Rydberg blockade on a ring of 18, at detuning Δ = 2

18 atoms are numbered around a ring, and first and second neighbours are blockaded. No such pair may be doubly excited. In units of half the Rabi frequency, H = −Σ σˣᵢ − Δk on the allowed configurations, where k counts excited atoms and Δ = 2. Bound the lowest energy E₀.

Bounds, including those on Hψ/ψ, ⟨k⟩ and the cliques' levels, are rounded outwards (lower ones down, upper ones up). Widths come from the printed bounds.

Keeping the blockade only inside the cliques {1,2,18}, {3,4,5}, {6,7,8}, {9,10,11}, {12,13,14}, {15,16,17} enlarges the space, which can only lower the energy. Each clique is then a superatom whose drive grows as √size, with lowest level −(2 + √(4 + 4×3))/2 = −3, so E₀ ≥ −6×3 = −18.

Off-diagonal elements are ≤ 0, so E₀ ≥ min Hψ/ψ for any ψ > 0 (Barta). The N(k) configurations with k excitations leave at most F(k) atoms free to be excited. Take ψ = 1ᵏ. Then Hψ/ψ (last column) is lowest for an excited set that leaves the most free:
k | N | such a set | its free atoms | F | −k − 2k − F ≥
0 | 1 | {} | {1…18} | 18 | −18
1 | 18 | {1} | {4…16} | 13 | −16
2 | 117 | {1,4} | {7…16} | 10 | −16
3 | 330 | {1,4,7} | {10…16} | 7 | −16
4 | 378 | {1,4,7,10} | {13,14,15,16} | 4 | −16
5 | 126 | {1,4,7,10,13} | {16} | 1 | −16
6 | 3 | {1,4,7,10,13,16} | {} | 0 | −18
So this ψ gives E₀ ≥ −18.00. From above, ψ = 1ᵏ weights the rows by N×1ᵏ ≈ 1, 18, 117, 330, 378, 126, 3. The unrounded weights give ⟨k⟩ ≥ 3.496, so E₀ ≤ −(2 + 2/1)⟨k⟩ ≤ −13.98.

Now let ψ be any function of k. Barta gives E₀ ≥ −16.15 if every ratio r(k) = ψ(k+1)/ψ(k) has F(k)r(k) ≤ 16.15 − 2k − k/r(k−1). Rounding each down:
  r(0) = 16.15/18 → 0.897
  r(1) = (16.15 − 2 − 1/0.897)/13 → 1.002
  r(2) = (16.15 − 4 − 2/1.002)/10 → 1.015
  r(3) = (16.15 − 6 − 3/1.015)/7 → 1.027
  r(4) = (16.15 − 8 − 4/1.027)/4 → 1.063
  r(5) = (16.15 − 10 − 5/1.063)/1 → 1.446
and finally 16.15 − 12 − 6/1.446 ≈ 0.00062 ≥ 0. This is a tridiagonal eigenproblem with squared off-diagonals (k+1)F(k) = 18, 26, 30, 28, 20, 6. Rayleigh's upper bound replaces F(k) by its mean (k+1)N(k+1)/N(k), giving 18, 2²×117/18 ≈ 26.0, 3²×330/117 ≈ 25.4, 4²×378/330 ≈ 18.3, 5²×126/378 ≈ 8.33, 6²×3/126 ≈ 0.857.

Barta's and Rayleigh's bounds, each optimized separately, with parameters counted after symmetry and widths relative to the 2.6732 that driving provably gains below −12:
  ψ(k), from the two tridiagonal eigenvalues (6 parameters): [−16.1475, −14.0910], 77%
  × a factor per free atom (7 parameters): [−15.2172, −14.3735], 32%
  × pair factors at distance 2 in the blockade graph (8 parameters): [−15.0397, −14.4675], 21%
  eigenvector (all 973 configurations): [−14.6733, −14.6732]

Elsewhere ψ(k) gives [−3.66, −3.61] at Δ = −4, [−9.28, −8.41] at Δ = 0 and [−120.31, −120.04] at Δ = 20. For large Δ the ends approach −6Δ − 6/Δ and −6Δ − 0.857/Δ.